Weighted cluster bounds for the extended Hubbard model of poly(1,3-cyclobutadienylene ethynylene)

An infinite chain of C6H2 units is modelled by one π orbital on each of the sites A, B, C, D, E, F (carbon). Each cell's bonds, with the far end's cell offset in brackets, are of three types:
  α: E–F, with t = 3
  β: A–B, A–D, B–C, C–D, with t = 2.4
  γ: C–E, F–A(1), with t = 2.2
Coordination numbers are 3 for A and C, and 2 for B, D, E and F.

  H = Σ_bonds [−t T_ij + V q_i q_j] + Σ_sites (U/2) q_i²,

with T_ij = Σ_σ (c†_iσ c_jσ + h.c.) and q_i = n_i − 1. Here V = 3 and U = 8. Energies are in eV. There is n = 1 electron per site, and e is the ground-state energy per site. How well do clusters of 2 to 8 sites bound e from below?

Bounds are rounded outwards (lower ones down, upper ones up), and levels are rounded down unless marked “about”. Gaps and percentages come from the printed numbers.

Single bonds. Sharing each site's terms equally among its bonds writes H as a sum of two-site operators h.
  α, 1 per cell (1 = E, 2 = F): h = −3 T_12 + 3 q_1 q_2 + 2(q_1² + q_2²). With N = 0 to 4 electrons the lowest levels are 7, −1, 0.5 − 0.5√145 ≥ −5.5208, −1 and 7.
  β, 4 per cell (1 = A, 2 = B): h = −2.4 T_12 + 3 q_1 q_2 + (4/3) q_1² + 2 q_2². The levels are 19/3, 5/3 − (1/15)√1321 ≥ −0.7564, −4.6363, 5/3 − (1/15)√1321 ≥ −0.7564 and 19/3.
  γ, 2 per cell (1 = C, 2 = E): h = −2.2 T_12 + 3 q_1 q_2 + (4/3) q_1² + 2 q_2². The levels are 19/3, 5/3 − (1/15)√1114 ≥ −0.5585, −4.2365, 5/3 − (1/15)√1114 ≥ −0.5585 and 19/3.
The minima add, so e ≥ [−5.5208 + 4 × (−4.6363) + 2 × (−4.2365)]/6 ≥ −5.4232.

Upper bounds come from trial states. Uncorrelated sites, filled at random so as to minimize just the on-site terms, have energy 0. A Hartree–Fock state in a doubled cell (local spins up to 0.36, hardly any net spin) gives e ≤ −1.8736. Matrix-product states of bond dimension 16, 40 and 100 give e ≤ −2.0059, −2.0164 and −2.0177. A gap is the distance from a lower bound to −2.0177, relative to the energy 2.0177 gained over the uncorrelated sites.

Anderson's clusters. Averaging a ground state over the lattice's symmetries keeps its energy and gives equivalent terms equal means. The equivalent sites are A ~ C, B ~ D and E ~ F. So if a cluster operator h has the same total coefficient, for each type of term, as one cell of H, then 6e = ⟨h⟩, which is at least the lowest level λ of h over all sectors of particle number and Sᶻ. Particle–hole symmetry makes a chemical potential unnecessary. A cluster's means refer to the lowest state of h, or to a mixture if there are several. Several clusters (I, II, …) may share h, and then their λ add. In equal sharing, each of them counts once for every symmetric copy that it has per cell. The table gives the lower bound on e when each total is shared equally, and when the shares are optimized. Sites are named by position, so B1 is site B of cell 1.
row | sites | shape | bonds | largest sector | equal weights | optimized | gap | seconds
(a) | C0 E0 F0; A0 B0 D0 | path; path | 1α 1γ; 2β | 9 | −3.4659 | −3.2654 | 62% | 0.1
(b) | C0 E0 F0; A0 B0 C0 | path; path | 1α 1γ; 2β | 9 | −3.3898 | −3.1745 | 57% | 0.1
(c) | B0 C0 E0 F0 | path | 1α 1β 1γ | 36 | −3.7617 | −3.7544 | 86% | <0.1
(d) | B0 C0 D0 E0 F0 | tree | 1α 2β 1γ | 100 | −2.6573 | −2.6453 | 31% | <0.1
(e) | A0 B0 C0 D0 E0 F0 | 4-ring, two dangling sites | 1α 4β 1γ | 400 | −2.4145 | −2.1647 | 7.3% | 0.4
(f) | E0 F0 A1 B1 C1 D1 E1 | 4-ring, three dangling sites | 1α 4β 2γ | 1225 | −2.3865 | −2.1504 | 6.6% | 1
(g) | E0 F0 A1 B1 C1 D1 E1 F1 | 4-ring, four dangling sites | 2α 4β 2γ | 4900 | −2.1684 | −2.1090 | 4.5% | 4
With equal weights (c) loses to some smaller cluster. Optimized, (e) with 6 sites beats every equal-weight row.

Number the sites as listed, from 1. Row (a) has bonds α 23, γ 12 in I and β 12 13 in II. Its optimized weights round to
  h on I = −3 T_23 − 4.4 T_12 + 2.08 q_1² + 7.64 q_2² + 0.36 q_3² + 3 q_2 q_3 + 6 q_1 q_2.
  h on II = −9.6(T_12 + T_13)/2 + 5.92 q_1² + 8(q_2² + q_3²)/2 + 12(q_1 q_2 + q_1 q_3)/2.
With 0, 1, 2, … electrons the lowest levels are about 19.08, 0.09, −8.560, −8.561, −8.560, 0.09, 19.08 on I; 25.92, 4.10, −9.26, −11.032, −9.26, 4.10, 25.92 on II. The proved minima give e ≥ [−8.5606 − 11.0321]/6 ≥ −3.2655. A separate certificate, not shown, has less rounded coefficients, and its own minima over all particle numbers give −3.2654.

Row (d) has bonds α 45, β 12 23, γ 24. Its optimized weights round to
  h = −3 T_45 − 9.6(T_12 + T_23)/2 − 4.4 T_24 + 8 q_2² + 8(q_1² + q_3²)/2 + 7.44 q_4² + 0.56 q_5² + 3 q_4 q_5 + 12(q_1 q_2 + q_2 q_3)/2 + 6 q_2 q_4.
The levels are about 45.00, 15.19, −3.58, −10.69, −14.10, −15.872, −14.10, −10.69, −3.58, 15.19, 45.00. The proved minimum gives e ≥ −15.8718/6 = −2.6453.

Row (e) has bonds α 56, β 12 14 23 34, γ 35. Its optimized weights round to
  h = −3 T_56 − 3.74(T_12 + T_14)/2 − 5.86(T_23 + T_34)/2 − 4.4 T_35 − 0.57 q_1² + 8.57 q_3² + 8(q_2² + q_4²)/2 + 7.96 q_5² + 0.04 q_6² + 3 q_5 q_6 + 0.69(q_1 q_2 + q_1 q_4)/2 + 11.31(q_2 q_3 + q_3 q_4)/2 + 6 q_3 q_5.
The levels are about 45.00, 16.46, −0.52, −6.75, −10.86, −12.987, −12.988, −12.987, −10.86, −6.75, −0.52, 16.46, 45.00. The proved minimum gives e ≥ −12.9882/6 = −2.1647.

Row (g) has bonds α 12 78, β 34 36 45 56, γ 23 57. In its certificate, h is the sum over rows of the coefficient times the average of the operators.
operators | equal share | mean at equal shares (uncertified) | optimized coefficient, rounded
q_i² on E and F, total 8:
  q_1², q_8² | 1/2 | 0.25 | −0.8
  q_2², q_7² | 1/2 | 0.39 | 8.8
The terms that leave no choice add −3(T_12 + T_78)/2 − 9.6(T_34 + T_36 + T_45 + T_56)/4 − 4.4(T_23 + T_57)/2 + 8(q_3² + q_5²)/2 + 8(q_4² + q_6²)/2 + 3(q_1 q_2 + q_7 q_8)/2 + 12(q_3 q_4 + q_3 q_6 + q_4 q_5 + q_5 q_6)/4 + 6(q_2 q_3 + q_5 q_7)/2.
The levels are about 45.00, 28.06, 13.42, 3.45, −4.50, −8.65, −11.34, −12.56, −12.653, −12.56, −11.34, −8.65, −4.50, 3.45, 13.42, 28.06, 45.00. The proved minimum gives e ≥ −12.6535/6 ≥ −2.1090. Equal weights let ⟨q_2²⟩ exceed ⟨q_1²⟩ by 0.14, and the optimum brings both to about 0.36.

Reweighting (g) gains 0.0594, or 39% of its gap at equal weights.

The gap 0.0913 of (g) splits among the terms of H by the difference of their uncertified means:
term | coefficient per site | mean in the bound | in the best trial state | part of the gap
T_ij on α bonds | −0.5 | 1.5731 | 1.5166 | 0.028
T_ij on β bonds | −1.6 | 0.8749 | 0.8780 | −0.005
T_ij on γ bonds | −11/15 | 0.9521 | 0.8182 | 0.098
q_i² on A and C | 4/3 | 0.3295 | 0.3044 | −0.033
q_i² on B and D | 4/3 | 0.2299 | 0.2190 | −0.015
q_i² on E and F | 4/3 | 0.3578 | 0.3471 | −0.014
q_i q_j on α bonds | 0.5 | −0.2563 | −0.2379 | 0.009
q_i q_j on β bonds | 2 | −0.0992 | −0.0967 | 0.005
q_i q_j on γ bonds | 1 | −0.1208 | −0.1030 | 0.018

Result: −2.1090 ≤ e ≤ −2.0177 eV, a gap of 4.5%. The lower bound comes from row (g), as worked above. The best mean-field energy found, −1.8736, is too high by 0.1441 to 0.2354.